A one-dimensional mixture of three Fermi gases with contact repulsion

Spinless particles fill an infinite line, with ħ = 1, total density 1 and pair potentials λc δ(x − x′). We bound the ground-state energy per particle, E, at λ = 0.05, 0.1, 0.5 and 10.

Species | Density | Mass | c with A | c with B | c with C
A (fermion) | 0.2 | 1 | – | 2 | 0
B (fermion) | 0.5 | 2 | 2 | – | 1
C (fermion) | 0.3 | 1 | 0 | 1 | –

Bounds on E and e(γ) are rounded outwards (lower ones down, upper ones up). Gaps come from the printed numbers.

A Lieb–Liniger gas of density n, inverse mass μ and coupling g has the energy density μn³e(γ)/2, with γ = g/(μn). Here e rises from γ at weak coupling to π²/3, and is enclosed from its integral equation, at the unrounded γ. The lowest state of any symmetry is bosonic, so this is a lower bound for any set of species that share μ and g. Split H into such pieces, where the μ's of those that hold a species add to at most its 1/mass, and the g's of those that hold a pair to at most its λc. The pieces' energies add to a lower bound. Like fermions never meet, so their coupling counts as ∞.

λ | Piece | n | μ | g | γ | e(γ) ≥ | Energy
0.05 | AB | 0.7 | 0.021 | 0.1 | 6.80 | 2.019 | 0.00727
0.05 | BC | 0.8 | 0.012 | 0.05 | 5.21 | 1.802 | 0.00554
0.05 | A | 0.2 | 0.979 | ∞ | ∞ | 3.289 | 0.01288
0.05 | B | 0.5 | 0.467 | ∞ | ∞ | 3.289 | 0.09600
0.05 | C | 0.3 | 0.988 | ∞ | ∞ | 3.289 | 0.04387
So E ≥ 0.1655.
0.1 | AB | 0.7 | 0.041 | 0.2 | 6.97 | 2.0388 | 0.01434
0.1 | BC | 0.8 | 0.024 | 0.1 | 5.21 | 1.8025 | 0.01107
0.1 | A | 0.2 | 0.959 | ∞ | ∞ | 3.2898 | 0.01262
0.1 | B | 0.5 | 0.435 | ∞ | ∞ | 3.2898 | 0.08944
0.1 | C | 0.3 | 0.976 | ∞ | ∞ | 3.2898 | 0.04335
So E ≥ 0.1708.
0.5 | AB | 0.7 | 0.21 | 1 | 6.80 | 2.019 | 0.0727
0.5 | BC | 0.8 | 0.12 | 0.5 | 5.21 | 1.802 | 0.0554
0.5 | A | 0.2 | 0.79 | ∞ | ∞ | 3.289 | 0.0104
0.5 | B | 0.5 | 0.17 | ∞ | ∞ | 3.289 | 0.0349
0.5 | C | 0.3 | 0.88 | ∞ | ∞ | 3.289 | 0.0391
So E ≥ 0.212.
10 | BC | 0.8 | 0.5 | 10 | 25.0 | 2.823 | 0.3613
10 | A | 0.2 | 1 | ∞ | ∞ | 3.289 | 0.0132
10 | C | 0.3 | 0.5 | ∞ | ∞ | 3.289 | 0.0222
So E ≥ 0.396. Unused coupling: AB 20.

From above, a group of species shares one Lieb–Liniger wavefunction, with μ averaged over its particles and g over its pairs. Groups that overlap are independent, and add the mean field λc n n′ for each two of their species. Separate domains divide the line; n is then the density inside one, and its energy is weighted by its share.

λ | Group | Domain (share) | n | μ | g | γ | e(γ) ≤ | Energy
0.05 | A | 1 (1) | 0.2 | 1 | ∞ | ∞ | 3.290 | 0.01316
0.05 | B | 1 (1) | 0.5 | 0.5 | ∞ | ∞ | 3.290 | 0.10281
0.05 | C | 1 (1) | 0.3 | 1 | ∞ | ∞ | 3.290 | 0.04442
Mean field adds 0.01750, so E ≤ 0.1779.
0.1 | A | 1 (1) | 0.2 | 1 | ∞ | ∞ | 3.290 | 0.01316
0.1 | B | 1 (1) | 0.5 | 0.5 | ∞ | ∞ | 3.290 | 0.10281
0.1 | C | 1 (1) | 0.3 | 1 | ∞ | ∞ | 3.290 | 0.04442
Mean field adds 0.03500, so E ≤ 0.1954.
0.5 | A | 1 (1) | 0.2 | 1 | ∞ | ∞ | 3.290 | 0.0132
0.5 | B | 1 (1) | 0.5 | 0.5 | ∞ | ∞ | 3.290 | 0.1028
0.5 | C | 1 (1) | 0.3 | 1 | ∞ | ∞ | 3.290 | 0.0444
Mean field adds 0.1750, so E ≤ 0.336.
10 | A | 1 (0.45) | 4/9 | 1 | ∞ | ∞ | 3.290 | 0.0650
10 | C | 1 (0.45) | 2/3 | 1 | ∞ | ∞ | 3.290 | 0.2193
10 | B | 2 (0.55) | 10/11 | 0.5 | ∞ | ∞ | 3.290 | 0.3399
So E ≤ 0.625.

Method | λ = 0.05 | λ = 0.1 | λ = 0.5 | λ = 10
E ≥, pieces of one species (0.07 s per λ) | 0.1603 | 0.1603 | 0.160 | 0.160
E ≥, pieces of up to two species (0.04 s) | 0.1655 | 0.1708 | 0.212 | 0.396
E ≥, pieces of up to three species (0.04 s) | 0.1655 | 0.1708 | 0.212 | 0.396
E ≤, all independent | 0.1779 | 0.1954 | 0.336 | 3.661
E ≤, one group | 1.2338 | 1.2338 | 1.234 | 1.234
E ≤, all apart | 1.1872 | 1.1872 | 1.188 | 1.188
E ≤, best grouping | 0.1779 | 0.1954 | 0.336 | 0.625
best gap/upper bound | 7.0% | 13% | 37% | 37%